A lower bound worked in full for 1,2-azaborine (C₄H₆BN) with B–H1 at 2.3 Å, (4e, 4o)

The model geometry is planar Cs, with these bond lengths in Å: B–N 1.42; B–C4 1.51; C1–N 1.35; C1–C2 1.36; C2–C3 1.41; C3–C4 1.36; B–H1 1.17; N–H2 1.01; C1–H3 1.08; C2–H4 1.08; C3–H5 1.08; C4–H6 1.08. Angles: C4–B–N 115°, C1–N–B 123°, C3–C4–B 119°, H1–B–N 119°, H2–N–B 121°, H6–C4–B 123°, H3–C1–N 118°, H5–C3–C4 121°, H4–C2–C1 120°. From there B–H1 is set to 2.3 Å, the pieces moving rigidly. H is the Coulomb Hamiltonian of 4 electrons in the 4 natural orbitals of a ¹A′ CASSCF/6-31G solution, with 19 inner orbitals (17 a′, 2 a″) kept full.

Orbitals (Cs labels; main atomic weights):
1 (a″): π(B–N, C1–N); N 2p 74%, B 2p 14%
2 (a′): σ(B–H1); H1 1s 56%, B 2p 30%
3 (a′): σ*(B–H1); H1 1s 43%, B 2p 35%
4 (a″): π*(B–N, C1–N); B 2p 32%, N 2p 22%, C1 2p 19%, non-valence 18%

With E_pq = Σ_σ a†_pσ a_qσ, and leaving out the constant energy of the nuclei and inner orbitals, H = Σ h_pq E_pq + ½ Σ (pq|rs)(E_pq E_rs − δ_qr E_ps). The integrals below, rounded to whole millihartrees (mEh), define this finite model, whose lower bounds say nothing about the continuum. Those not related to them by permutation symmetry are zero.
h₁₁ = −1405, h₂₂ = −1187, h₃₃ = −1037, h₄₄ = −824, h₁₄ = −158, h₂₃ = 61
(11|11) = 515, (22|22) = 444, (33|33) = 456, (44|44) = 457, (11|22) = 211, (11|33) = 235, (11|44) = 469, (22|33) = 437, (22|44) = 216, (33|44) = 242
(12|12) = 2, (13|13) = 4, (14|14) = 130, (23|23) = 157, (24|24) = 6, (34|34) = 9
(11|14) = 157, (11|23) = −62, (12|13) = −3, (12|24) = −3, (12|34) = 3, (13|24) = 3, (13|34) = −4, (14|22) = −2, (14|23) = 1, (14|33) = −2, (14|44) = 140, (22|23) = 47, (23|33) = 22, (23|44) = −66, (24|34) = −7

Enclose its lowest singlet energy E by a trial state and a certificate short enough to check.

Energy bounds are rounded outwards (lower ones down, upper ones up), and floors on eigenvalues and the certificate's constant are rounded down. Gaps come from the printed energies.

The determinant Φ with occupations |2200⟩ has E₀ = 2h₁₁ + 2h₂₂ + (11|11) + (22|22) + 4(11|22) − 2(12|12) = −3385. These orthogonal functions have its spin:
E₃₂²Φ/2, with coupling to Φ (23|23) = 157, lies −2h₂₂ + 2h₃₃ − (22|22) + (33|33) − 4(11|22) + 4(11|33) + 2(12|12) − 2(13|13) = 404 above it
E₄₁²Φ/2, with coupling to Φ (14|14) = 130, lies −2h₁₁ + 2h₄₄ − (11|11) + (44|44) − 4(11|22) + 4(22|44) + 2(12|12) − 2(24|24) = 1116 above it
E₃₁²E₄₂²Φ/4, with coupling to Φ 0
On Φ and these, H − E₀ has the lower triangle [0; 157, 404; 130, 0, 1116; 0, 130, 157, 1526]. The coefficients 1, −0.34, −0.11, 0.04 give E ≤ −3385 − 77.63/1.1293 ≤ −3453.74. Full CI, which is numerically exact, gives E ≤ −3453.882, so the correlation energy E₀ − E is 68.882 mEh.

On 4 electrons, H is a sum over pairs of K = (h + h′)/3 + v, where h and h′ act on the pair's two electrons and v is their repulsion. A singlet has on average 3 singlet and 3 triplet pairs. Each costs at least K's lowest eigenvalue for its spin (the D condition). The normalized pair 11 has 2×(−1405)/3 + 515 = −421.7, and 12 has (−1405 − 1187)/3 + 211 ± 2. Here are K's blocks, as rounded lower triangles, each with a floor on its eigenvalues that was proved by exact elimination.
Singlet 11, 14, 22, 23, 33, 44: [−421.7; 147.5, −144.0; 2.0, −4.2, −347.3; −4.2, 6.0, 95.2, −147.3; 4.0, −5.7, 157.0, 59.9, −235.3; 130.0, 123.5, 6.0, −9.9, 9.0, −92.3] ≥ −500.0
Singlet 12, 13, 24, 34: [−651.0; −44.7, −575.0; −57.7, 4.0, −448.3; 4.0, −58.7, −52.7, −369.3] ≥ −686.0
Triplet 12, 13, 24, 34: [−655.0; −38.7, −583.0; 51.7, 2.0, −460.3; 2.0, 50.7, −38.7, −387.3] ≥ −685.4
Triplet 14: −404.0
Triplet 23: at least −461.4
So E ≥ −3×686.0 − 3×685.4 = −4114.2, a gap of 959% of the correlation energy.

Holes give the Q condition. The full shell has the Fock elements F₁₁ = −1405 + 515 + 2×211 − 2 + 2×235 − 4 + 2×469 − 130 = 804, F₂₂ = −1187 + 444 + 2×211 − 2 + 2×437 − 157 + 2×216 − 6 = 820, F₃₃ = −1037 + 456 + 2×235 − 4 + 2×437 − 157 + 2×242 − 9 = 1077, F₄₄ = −824 + 457 + 2×469 − 130 + 2×216 − 6 + 2×242 − 9 = 1342, F₁₄ = 138 and F₂₃ = −116, and the energy tr(h + F) = −410. Its 4 holes have −F for h and the same repulsion, and form 3 singlet and 3 triplet pairs.
Singlet 11, 14, 22, 23, 33, 44: [−21.0; 157.0, −116.3; 2.0, −4.2, −102.7; −4.2, 6.0, 121.2, −38.3; 4.0, −5.7, 157.0, 85.8, −262.0; 130.0, 132.9, 6.0, −9.9, 9.0, −437.7] ≥ −498.6
Singlet 12, 13, 24, 34: [−328.3; −26.3, −388.0; −51.0, 4.0, −498.7; 4.0, −52.0, −34.3, −555.3] ≥ −584.4
Triplet 12, 13, 24, 34: [−332.3; −20.3, −396.0; 45.0, 2.0, −510.7; 2.0, 44.0, −20.3, −573.3] ≥ −590.3
Triplet 14: at least −376.4
Triplet 23: at least −352.4
So E ≥ −410 − 3×584.4 − 3×590.3 = −3934.1, a gap of 697%.

Subtracting squares first does better. Let γ_pq = ⟨E_pq⟩ and Γ_pq,rs = Σ_στ ⟨a†_pσ a†_qτ a_sτ a_rσ⟩ = Γ_qp,sr = Γ_rs,pq in a real state, so that ⟨H⟩ = Σ h_pq γ_pq + ½ Σ (pr|qs) Γ_pq,rs. ‖B‖² is ⟨B†B⟩ summed over any spin components, P†_pq = a†_p↑a†_q↓ + a†_q↑a†_p↓ (one term if p = q), and σ_pq = a†_p σ a_q with Pauli's matrices.
s₁ = ‖P†₁₁ + 0.73P†₁₄ + 0.11P†₄₄‖² = 2.0779 − 1.5329γ₁₁ − 0.545γ₄₄ − 1.6206γ₁₄ + 0.5Γ₁₁,₁₁ + 0.5329Γ₁₄,₁₄ + 0.5329Γ₁₄,₄₁ + 0.00605Γ₄₄,₄₄ + 1.46Γ₁₁,₁₄ + 0.11Γ₁₁,₄₄ + 0.1606Γ₁₄,₄₄
s₂ = ‖P†₂₂ + 0.34P†₂₃ + 0.34P†₃₃‖² = 1.3468 − 1.1156γ₂₂ − 0.2312γ₃₃ − 0.9112γ₂₃ + 0.5Γ₂₂,₂₂ + 0.1156Γ₂₃,₂₃ + 0.1156Γ₂₃,₃₂ + 0.0578Γ₃₃,₃₃ + 0.68Γ₂₂,₂₃ + 0.34Γ₂₂,₃₃ + 0.2312Γ₂₃,₃₃
s₃ = ‖P†₁₄ − 0.72P†₁₁ − 0.09P†₄₄‖² = 2.5265 − 1.5184γ₁₁ − 1.0081γ₄₄ + 1.62γ₁₄ + 0.2592Γ₁₁,₁₁ + Γ₁₄,₁₄ + Γ₁₄,₄₁ + 0.00405Γ₄₄,₄₄ − 1.44Γ₁₁,₁₄ + 0.0648Γ₁₁,₄₄ − 0.18Γ₁₄,₄₄
s₄ = ‖σ₂₂ + 0.15σ₁₄‖² = 3γ₂₂ + 0.0675γ₄₄ − 0.045Γ₁₄,₁₄ − 0.0225Γ₁₄,₄₁ − 3Γ₂₂,₂₂ − 0.6Γ₁₂,₂₄ − 0.3Γ₁₂,₄₂
s₅ = ‖σ₁₄ − 0.12σ₄₁ − 0.02σ₃₂‖² = 0.0432γ₁₁ + 0.0012γ₂₂ + 3γ₄₄ − 2.0288Γ₁₄,₁₄ − 1.0144Γ₁₄,₄₁ − 0.0008Γ₂₃,₂₃ − 0.0004Γ₂₃,₃₂ + 0.72Γ₁₁,₄₄ + 0.08Γ₁₂,₃₄ + 0.04Γ₁₂,₄₃ − 0.0096Γ₁₃,₂₄ − 0.0048Γ₁₃,₄₂
s₆ = ‖P†₂₃ − 0.3P†₂₂ − 0.11P†₃₃‖² = 2.1021 − 1.09γ₂₂ − 1.0121γ₃₃ + 0.82γ₂₃ + 0.045Γ₂₂,₂₂ + Γ₂₃,₂₃ + Γ₂₃,₃₂ + 0.00605Γ₃₃,₃₃ − 0.6Γ₂₂,₂₃ + 0.033Γ₂₂,₃₃ − 0.22Γ₂₃,₃₃
s₇ = ‖E₁₃ − 0.76E₁₂ − 0.61E₄₃‖² = 0.5776γ₂₂ + 1.3721γ₃₃ − 1.52γ₂₃ + 0.5776Γ₁₂,₂₁ + Γ₁₃,₃₁ + 0.3721Γ₃₄,₄₃ − 1.52Γ₁₂,₃₁ + 0.9272Γ₁₃,₂₄ − 1.22Γ₁₃,₃₄

In ⟨H⟩ − 261.1s₁ − 281s₂ − 64.4s₃ − 10.8s₄ − 93s₅ − 14s₆ − 4s₇, these coefficients change:
constant: −2.0779×261.1 − 1.3468×281 − 2.5265×64.4 − 2.1021×14 ≥ −1113.13
γ₁₁: −1405 + 1.5329×261.1 + 1.5184×64.4 − 0.0432×93 ≈ −910.99
γ₂₂: −1187 + 1.1156×281 − 3×10.8 − 0.0012×93 + 1.09×14 − 0.5776×4 ≈ −893.08
γ₃₃: −1037 + 0.2312×281 + 1.0121×14 − 1.3721×4 ≈ −963.35
γ₄₄: −824 + 0.545×261.1 + 1.0081×64.4 − 0.0675×10.8 − 3×93 ≈ −896.51
γ₁₄: −316 + 1.6206×261.1 − 1.62×64.4 ≈ 2.81
γ₂₃: 122 + 0.9112×281 − 0.82×14 + 1.52×4 ≈ 372.65
Γ₁₁,₁₁: 257.5 − 0.5×261.1 − 0.2592×64.4 ≈ 110.26
Γ₁₂,₂₁: 2 − 0.5776×4 ≈ −0.31
Γ₁₃,₃₁: 4 − 4 = 0
Γ₁₄,₁₄: 469 − 0.5329×261.1 − 64.4 + 0.045×10.8 + 2.0288×93 ≈ 454.62
Γ₁₄,₄₁: 130 − 0.5329×261.1 − 64.4 + 0.0225×10.8 + 1.0144×93 ≈ 21.04
Γ₂₂,₂₂: 222 − 0.5×281 + 3×10.8 − 0.045×14 = 113.27
Γ₂₃,₂₃: 437 − 0.1156×281 + 0.0008×93 − 14 ≈ 390.59
Γ₂₃,₃₂: 157 − 0.1156×281 + 0.0004×93 − 14 ≈ 110.55
Γ₃₃,₃₃: 228 − 0.0578×281 − 0.00605×14 ≈ 211.67
Γ₃₄,₄₃: 9 − 0.3721×4 ≈ 7.51
Γ₄₄,₄₄: 228.5 − 0.00605×261.1 − 0.00405×64.4 ≈ 226.66
Γ₁₁,₁₄: 314 − 1.46×261.1 + 1.44×64.4 = 25.53
Γ₁₁,₄₄: 130 − 0.11×261.1 − 0.0648×64.4 − 0.72×93 ≈ 30.15
Γ₁₂,₂₄: −6 + 0.6×10.8 = 0.48
Γ₁₂,₃₁: −6 + 1.52×4 = 0.08
Γ₁₂,₃₄: 6 − 0.08×93 = −1.44
Γ₁₂,₄₂: −4 + 0.3×10.8 = −0.76
Γ₁₂,₄₃: 2 − 0.04×93 = −1.72
Γ₁₃,₂₄: 6 + 0.0096×93 − 0.9272×4 ≈ 3.18
Γ₁₃,₃₄: −8 + 1.22×4 = −3.12
Γ₁₃,₄₂: 2 + 0.0048×93 ≈ 2.45
Γ₁₄,₄₄: 280 − 0.1606×261.1 + 0.18×64.4 ≈ 249.66
Γ₂₂,₂₃: 94 − 0.68×281 + 0.6×14 = −88.68
Γ₂₂,₃₃: 157 − 0.34×281 − 0.033×14 ≈ 61
Γ₂₃,₃₃: 44 − 0.2312×281 + 0.22×14 ≈ −17.89
Sharing each, unrounded, among its equal moments gives new integrals, and a new K.
Singlet 11, 14, 22, 23, 33, 44: [−386.81; 18.71, −126.83; 2.00, −4.24, −368.85; −4.24, 6.00, 25.13, −117.67; 4.00, −5.66, 61.00, 75.19, −218.89; 30.15, 177.20, 6.00, −9.90, 9.00, −144.35] ≥ −390.81
Singlet 12, 13, 24, 34: [−390.67; 0.15, −389.78; 0.33, 2.82, −374.53; −1.58, −3.09, −10.89, −370.44] ≥ −390.83
Triplet 12, 13, 24, 34: [−390.05; 0.07, −389.78; 0.15, 0.37, −386.53; 0.14, −0.03, 3.11, −385.46] ≥ −390.08
Triplet 14: at least −168.92
Triplet 23: at least −338.78
So E ≥ −1113.13 − 3×390.83 − 3×390.08 = −3455.86, a gap of 2.9%, and with the short trial state −3455.86 ≤ E ≤ −3453.74.

What each square buys, with the weights optimized afresh each time:
square | E ≥ with those up to it | E ≥ with all but it
s₁ | −3777 | −3798
s₂ | −3506.1 | −3676
s₃ | −3485.4 | −3494.5
s₄ | −3473.1 | −3484.7
s₅ | −3464.4 | −3468.5
s₆ | −3460.8 | −3461.5
s₇ | −3455.7 | −3460.8

A semidefinite program over all squares of aa, a†a† and a†a (DQG) certifies −3454.021 (a gap of 0.20%, in 0.06 s). Adding T1 and T2′, the sums of two squares of cubic operators whose three-electron terms cancel, gives −3453.883 (within 0.002 mEh).